One proton and two neutrons in the 0g9/2 shell with a delta force: bounds on the lowest I = 9/2, T = 1/2 level

One proton and two neutrons occupy one j = 9/2 orbit, a finite basis of 20 states, as in the simplest model of ⁸³Nb on a ⁸⁰Zr core. In MeV,
H = −2 n₀ − 1.55 n₁ − 0.48 n₂ − 0.67 n₃ − 0.25 n₄ − 0.55 n₅ − 0.15 n₆ − 0.6 n₇ − 0.08 n₈ − 1.09 n₉,
where n_J counts the pairs of angular momentum J = 0, …, 9 (isospin 1 for even J, 0 for odd). The pair energies are those of an attractive contact force whose spin-triplet strength is 1.5 times its singlet strength, scaled and rounded. Bound E, the lowest of the three levels with total spin I = 9/2 and isospin T = 1/2.

After allowing for any numerical error, bounds are rounded outwards (lower ones down, upper ones up). Gaps and percentages come from the printed numbers.

⟨H⟩ depends only on the mean n_J ≥ 0, so minimizing it under any conditions that every state obeys bounds E from below. There are 3·2/2 = 3 pairs, so E ≥ 3·(−2) = −6. Written as a sum over pairs, T² fixes Y = n₀ + n₂ + n₄ + n₆ + n₈ at T(T + 1)/2 + 3·3·1/8 = 3/2. Likewise I² fixes X = 2 n₁ + 6 n₂ + 12 n₃ + 20 n₄ + 30 n₅ + 42 n₆ + 56 n₇ + 72 n₈ + 90 n₉ at I(I + 1) + 3·1·j(j + 1) = 99/4 + 297/4 = 99. These sum rules give −4.83, at n₀ = 3/2, n₁ = 9/22 and n₉ = 12/11.

The square of the rank-k multipole operator (k = 2, …, 9) can't be negative. Recoupled into pairs, it is G_k = 3 + 2 Σ R_k(J) n_J ≥ 0, with R_k(J) = −10(−1)^J{9/2 9/2 J; 9/2 9/2 k} (a 6j symbol). The isovector one (k ≥ 1) is G′_k = 9 + 2 (Σ_(J even) − 3 Σ_(J odd)) R_k(J) n_J ≥ 0. The SO(5) quasi-spin Casimir gives n₀ = [(3 − v)(23 − v)/4 + t(t + 1) − 3/4]/10 at seniority v and reduced isospin t. State counting allows (v, t) = (1, 1/2) and (3, 1/2), with n₀ = 11/10 and 0, so n₀ ≤ 11/10.

Of these 18 inequalities the minimum violates two. Each step imposes the violated one that raises the bound most. Bounds come from the unrounded minima.
1. Imposing n₀ ≤ 11/10 gives E ≥ −4.23, at n₀ = 11/10, n₁ = 24/55, n₂ = 2/5 and n₉ ≈ 1.06. In its place, G₅ (which was −0.23) would give −4.71.
Now all 18 hold. The linear program's multipliers give a certificate, in which no term after the first is negative in this sector. Using Σ n_J = 3,
H = −9301/2200 + (1821/2200) n₃ + (69/440) n₄ + (939/1100) n₅ + (39/275) n₆ + (1469/2200) n₇ + (11/200) n₈ + (131/88) (11/10 − n₀) + (577/550) (Y − 3/2) + (23/4400) (X − 99) ≥ −9301/2200.
Leaving out one group at a time, the linear program falls to −4.71 without seniority, and can spare the G′_k, the even-rank G_k or the odd-rank G_k.

Trial states in this sector bound E from above. The one of seniority 1, with n_J ≈ 1.10, 0.08, 0.05, 0.19, 0.08, 0.30, 0.12, 0.41, 0.15, 0.52, gives E ≤ −3.50. One of greatest G₂, with n_J ≈ 0.60, 0.38, 0.81, 0.11, 0.09, 0.01, 0.002, 0.001, 2×10⁻⁵, 1.00, gives E ≤ −3.36. The best I = 9/2, T = 1/2 vector in 25 determinants (9 ms), with n_J ≈ 0.98, 0.25, 0.28, 0.12, 0.14, 0.12, 0.07, 0.20, 0.03, 0.81, gives E ≤ −3.68. The best vector's excess of 0.55 MeV over −4.23 comes from the certificate's terms (multiplier times value in the unrounded state), led by (131/88)·0.116 for (11/10 − n₀) (31%), (1469/2200)·0.202 for n₇ (25%), (939/1100)·0.124 for n₅ (19%), (1821/2200)·0.116 for n₃ (17%) and (69/440)·0.138 for n₄ (4%). The other 4% is rounding and smaller terms.

For O of the form a†a†a† (T1) or a†a†a (T2), the three-body terms of O†O + OO† ≥ 0 cancel, which leaves 49 matrix conditions on the n_J, of size ≤ 10. Step 1 satisfies them all, so they gain nothing.
conditions | E ≥ | gap | time
sum rules | −4.83 | 54% | <1 ms
linear program | −4.23 | 26% | 2 ms
+ T1 | −4.23 | 26% | 30 ms
+ T2 | −4.23 | 26% | 70 ms
Gaps to the upper bound are shares of the 2.12 MeV of binding below −1.56, the mean energy of all T = 1/2 states. So −4.23 ≤ E ≤ −3.68 MeV.

Nearby spins have these numbers of levels, two lower bounds and upper bound.
I | levels | linear program | + T1, T2 | E ≤
1/2 | 1 | −2.72 | −2.72 | −1.19
3/2 | 1 | −2.70 | −2.70 | −1.23
5/2 | 2 | −2.68 | −2.68 | −1.49
7/2 | 3 | −2.64 | −2.64 | −2.14
9/2 | 3 | −4.23 | −4.23 | −3.68
11/2 | 3 | −2.54 | −2.54 | −2.32
13/2 | 3 | −2.47 | −2.47 | −1.90
15/2 | 2 | −2.39 | −2.38 | −1.73
The lowest T = 1/2 level lies at or below −3.68. Run on all 13 possible spins, listed or not, the linear program proves that it has I = 9/2, the least bound among the rest being −2.72 at I = 1/2.